Barta and Temple with polynomials for a quadratic-plus-quartic potential in a box

(a) A particle in the interval |x| < 1, with ψ = 0 on the boundary, has H = −d²/dx² + V with V = −4x² − 4x⁴ (ħ²/2m = 1). E₀ is its lowest energy. Enclose E₀.
(b) As in (a), with V = −4x² − 8x⁴.
(c) As in (a), with V = −4x² − 12x⁴.

Bounds are rounded outwards (lower ones down, upper ones up), the second level without V is rounded down, and energy variances are rounded up. Gaps and percentages come from the rounded numbers as printed.

(a) The ground state has no node, so work among even states. By symmetry all formulas are written for x > 0.

If ψ > 0 inside, Barta's inequality gives E₀ ≥ inf U, where U = Hψ/ψ.

For ψ = (1 − x²)(1 + x²/4) = 1 − 3x²/4 − x⁴/4, Hψ = 3/2 − x² − x⁴ + 4x⁶ + x⁸, and
  (1 − x)(1 + x)(4 + x²)(U − 3/2) = x²/2 − 5x⁴/2 + 16x⁶ + 4x⁸ = (25/8)x²(x² − 2/5)² + 103x⁶/8 + 4x⁸ ≥ 0
so E₀ ≥ 3/2 = 1.5.

For ψ = (1 − x²)(1 + x²/6 − x⁴/8) = 1 − 5x²/6 − 7x⁴/24 + x⁶/8, Hψ = 5/3 − x²/2 − 53x⁴/12 + 9x⁶/2 + 2x⁸/3 − x¹⁰/2, and
  (1 − x)(1 + x)(24 + 4x² − 3x⁴)(U − 5/3) = 64x²/3 − 283x⁴/3 + 103x⁶ + 16x⁸ − 12x¹⁰ = x²(x² − 1/2)²[(1 − x²)(8 + 12x²) + 38] + 64x²(x² − 37/96)² + 47x²/144 ≥ 0
so E₀ ≥ 5/3 > 1.6666.

Without V the second level of this sector is 9π²/4 > 22. As
  V + 8 = 8 − 4x² − 4x⁴ = (1 − x²)(8 + 4x²) ≥ 0
H's second level is E₁ ≥ 22 − 8 = 14 = ρ. If E₁ ≥ ρ, then (H − E₀)(H − ρ) ≥ 0, so a state of mean energy η < ρ and variance σ² gives Temple's bounds η − σ²/(ρ − η) ≤ E₀ ≤ η.

For ψ = 1 − x², (H − 2)ψ = 4x⁶ − 2x². Averaging over the normalized measure, ⟨xⁿ⟩ = 1/(n + 1). Then
  ‖ψ‖² = ⟨1 − 2x² + x⁴⟩ = 1 − 2/3 + 1/5 = 8/15
  (ψ, (H − 2)ψ) = ⟨−2x² + 2x⁴ + 4x⁶ − 4x⁸⟩ = −2/3 + 2/5 + 4/7 − 4/9 = −44/315
  ‖(H − 2)ψ‖² = ⟨4x⁴ − 16x⁸ + 16x¹²⟩ = 4/5 − 16/9 + 16/13 = 148/585
so η = 2 + (−44/315)/(8/15) = 73/42 and σ² = (148/585)/(8/15) − (11/42)² < 0.406. Thus E₀ ≥ 73/42 − 0.406/(14 − 73/42) > 1.7049.

So 1.7049 ≤ E₀ ≤ 1.7381, a gap of 1.3% of the kinetic energy (2.52). Numerically (uncertified) E₀ ≈ 1.73437. On the same scale the lower bounds 1.5000, 1.6666 and 1.7049 miss it by 9.3%, 2.7% and 1.2%, and the upper by 0.15%.

(b) For ψ = (1 − x²)(1 + x²/3) = 1 − 2x²/3 − x⁴/3, Hψ = 4/3 − 16x⁴/3 + 20x⁶/3 + 8x⁸/3, and
  (1 − x)(1 + x)(3 + x²)(U − 4/3) = 8x²/3 − 44x⁴/3 + 20x⁶ + 8x⁸ = x²(x² − 1/3)²(70/3 + 8x²) + 2x²/27 + 2x⁶ ≥ 0
so E₀ ≥ 4/3 > 1.333.

For ψ = (1 − x²)(1 + 5x²/16 − x⁴/8) = 1 − 11x²/16 − 7x⁴/16 + x⁶/8, Hψ = 11/8 + 5x²/4 − 9x⁴ + 29x⁶/4 + 3x⁸ − x¹⁰, and
  (1 − x)(1 + x)(16 + 5x² − 2x⁴)(U − 11/8) = 281x²/8 − 1075x⁴/8 + 453x⁶/4 + 48x⁸ − 16x¹⁰ = x²(x² − 1/2)²[x²(32 − 16x²) + 8947/64] + (605/64)x²(x² − 3/22)² ≥ 0
so E₀ ≥ 11/8 = 1.375.

As
  V + 12 = 12 − 4x² − 8x⁴ = (1 − x²)(12 + 8x²) ≥ 0
H's second level is E₁ ≥ 22 − 12 = 10 = ρ.

For ψ = 1 − x², (H − 2)ψ = −2x² − 4x⁴ + 8x⁶. Averaging over the normalized measure, ⟨xⁿ⟩ = 1/(n + 1). Then
  ‖ψ‖² = ⟨1 − 2x² + x⁴⟩ = 1 − 2/3 + 1/5 = 8/15
  (ψ, (H − 2)ψ) = ⟨−2x² − 2x⁴ + 12x⁶ − 8x⁸⟩ = −2/3 − 2/5 + 12/7 − 8/9 = −76/315
  ‖(H − 2)ψ‖² = ⟨4x⁴ + 16x⁶ − 16x⁸ − 64x¹⁰ + 64x¹²⟩ = 4/5 + 16/7 − 16/9 − 64/11 + 64/13 = 18596/45045
so η = 2 + (−76/315)/(8/15) = 65/42 and σ² = (18596/45045)/(8/15) − (19/42)² < 0.57. Thus E₀ ≥ 65/42 − 0.57/(10 − 65/42) > 1.480.

So 1.480 ≤ E₀ ≤ 1.548, a gap of 2.7% of the kinetic energy (2.56). Numerically (uncertified) E₀ ≈ 1.5311. On the same scale the lower bounds 1.333, 1.375 and 1.480 miss it by 7.7%, 6.1% and 2.0%, and the upper by 0.66%.

(c) For ψ = (1 − x²)(1 + 7x²/16) = 1 − 9x²/16 − 7x⁴/16, Hψ = 9/8 + 5x²/4 − 39x⁴/4 + 17x⁶/2 + 21x⁸/4, and
  (1 − x)(1 + x)(16 + 7x²)(U − 21/20) = 6/5 + 589x²/20 − 2973x⁴/20 + 136x⁶ + 84x⁸ = x²(x² − 5/12)²(206 + 84x²) + (253/30)(x² − 3/8)² + 9/640 + x²/90 ≥ 0
so E₀ ≥ 21/20 = 1.05.

As
  V + 16 = 16 − 4x² − 12x⁴ = (1 − x²)(16 + 12x²) ≥ 0
H's second level is E₁ ≥ 22 − 16 = 6 = ρ.

For ψ = 1 − x², (H − 1)ψ = 1 − 3x² − 8x⁴ + 12x⁶. Averaging over the normalized measure, ⟨xⁿ⟩ = 1/(n + 1). Then
  ‖ψ‖² = ⟨1 − 2x² + x⁴⟩ = 1 − 2/3 + 1/5 = 8/15
  (ψ, (H − 1)ψ) = ⟨1 − 4x² − 5x⁴ + 20x⁶ − 12x⁸⟩ = 1 − 4/3 − 1 + 20/7 − 4/3 = 4/21
  ‖(H − 1)ψ‖² = ⟨1 − 6x² − 7x⁴ + 72x⁶ − 8x⁸ − 192x¹⁰ + 144x¹²⟩ = 1 − 2 − 7/5 + 72/7 − 8/9 − 192/11 + 144/13 = 27892/45045
so η = 1 + (4/21)/(8/15) = 19/14 and σ² = (27892/45045)/(8/15) − (5/14)² < 1.04. Thus E₀ ≥ 19/14 − 1.04/(6 − 19/14) = 1983/1750 > 1.133.

So 1.133 ≤ E₀ ≤ 1.358, a gap of 8.6% of the kinetic energy (2.63). Numerically (uncertified) E₀ ≈ 1.3136. On the same scale the lower bounds 1.050 and 1.133 miss it by 10% and 6.9%, and the upper by 1.7%.